The saturation field of a Heisenberg magnet on the infinite square lattice with pendant sites

Site i has spin sᵢ and spin vector Sᵢ (ħ = 1), for which its name also stands. Letters name the sites of a cell, subscripts give the cell's coordinates, and H is the sum of h over all translations. When −BΣᵢ Sᵢᶻ is added, the fully polarized state is a ground state exactly when B ≥ B*. Enclose B* for
  (a) h = a₀₀·a₁₀ + a₀₀·a₀₁ + a₀₀·b₀₀, with spin 1/2 on site a; 5/2 on site b
  (b) h = a₀₀·a₁₀ + a₀₀·a₀₁ + a₀₀·b₀₀, with all spins 1/2
  (c) h = a₀₀·a₁₀ + a₀₀·a₀₁ + 2a₀₀·b₀₀, with all spins 1
  (d) h = a₀₀·a₁₀ + a₀₀·a₀₁ + 3a₀₀·b₀₀, with all spins 1

Bounds are rounded outwards (lower ones down, upper ones up). Percentages come from the rounded numbers as printed.

(a) Put nᵢ = sᵢ − Sᵢᶻ ≥ 0 and let J be the couplings. Counted from the polarized state, the energy is Σ Jnᵢnⱼ + Σ (B − Σⱼ Jsⱼ)nᵢ plus the transverse exchange. With |A|² = A†A, that exchange is the cross part of W/2, where
  W = |a₀₀⁺ + a₁₀⁺|² + |a₀₀⁺ + a₀₁⁺|² + (8/31)|a₀₀⁺ + 2b₀₀⁺|² + (5/31)|a₀₀⁺ + 3b₀₀⁺|² + translates.
The rest of W is Σ κᵢSᵢ⁻Sᵢ⁺, and Sᵢ⁻Sᵢ⁺ = nᵢ(2sᵢ + 1 − nᵢ) ≤ 2sᵢnᵢ. Both W and Σ Jnᵢnⱼ are nonnegative and can be dropped. So no number of flips lowers the energy once B ≥ Σⱼ Jsⱼ + κᵢsᵢ at every site:
site | Σⱼ Jsⱼ | κᵢ | field
a | 9/2 | 1 + 1 + 1 + 1 + 8/31 + 5/31 = 137/31 | 208/31
b | 1/2 | 32/31 + 45/31 = 77/31 | 208/31
So B* ≤ 208/31.

One magnon, made by Σ uᵢSᵢ⁻, lowers the energy if B < Σ Jsᵢsⱼ(uᵢ − uⱼ)²/Σ sᵢuᵢ². With u = (8, −1), changing sign from cell to cell along x and y,
  B* ≥ [(1/2)·16² + (5/4)·9²]/[(1/2)·8² + (5/2)·1²] = 917/138 ≥ 6.6449.

Hence 6.6449 ≤ B* ≤ 6.7097, a gap of 0.98% of the lower bound.

(b) Now
  W = |a₀₀⁺ + a₁₀⁺|² + |a₀₀⁺ + a₀₁⁺|² + (1/4)|a₀₀⁺ + 4b₀₀⁺|² + translates.
It is enough that B reach these fields:
site | Σⱼ Jsⱼ | κᵢ | field
a | 5/2 | 1 + 1 + 1 + 1 + 1/4 = 17/4 | 37/8
b | 1/2 | 4 | 5/2
So B* ≤ 37/8.

With u = (6, −1), changing sign from cell to cell along x and y,
  B* ≥ [(1/2)·12² + (1/4)·7²]/[(1/2)·6² + (1/2)·1²] = 337/74 ≥ 4.5540.

Hence 4.5540 ≤ B* ≤ 4.625, a gap of 1.6% of the lower bound.

(c) Now
  W = |a₀₀⁺ + a₁₀⁺|² + |a₀₀⁺ + a₀₁⁺|² + (1/2)|a₀₀⁺ + 4b₀₀⁺|² + translates.
It is enough that B reach these fields:
site | Σⱼ Jsⱼ | κᵢ | field
a | 6 | 1 + 1 + 1 + 1 + 1/2 = 9/2 | 21/2
b | 2 | 8 | 10
So B* ≤ 21/2.

With u = (4, −1), changing sign from cell to cell along x and y,
  B* ≥ [2·8² + 2·5²]/[4² + 1²] = 178/17 ≥ 10.4705.

Hence 10.4705 ≤ B* ≤ 10.5, a gap of 0.28% of the lower bound.

(d) Now
  W = |a₀₀⁺ + a₁₀⁺|² + |a₀₀⁺ + a₀₁⁺|² + |a₀₀⁺ + 3b₀₀⁺|² + translates.
It is enough that B reach these fields:
site | Σⱼ Jsⱼ | κᵢ | field
a | 7 | 1 + 1 + 1 + 1 + 1 = 5 | 12
b | 3 | 9 | 12
So B* ≤ 12.

With u = (3, −1), changing sign from cell to cell along x and y,
  B* ≥ [2·6² + 3·4²]/[3² + 1²] = 12. The bounds meet, so B* = 12.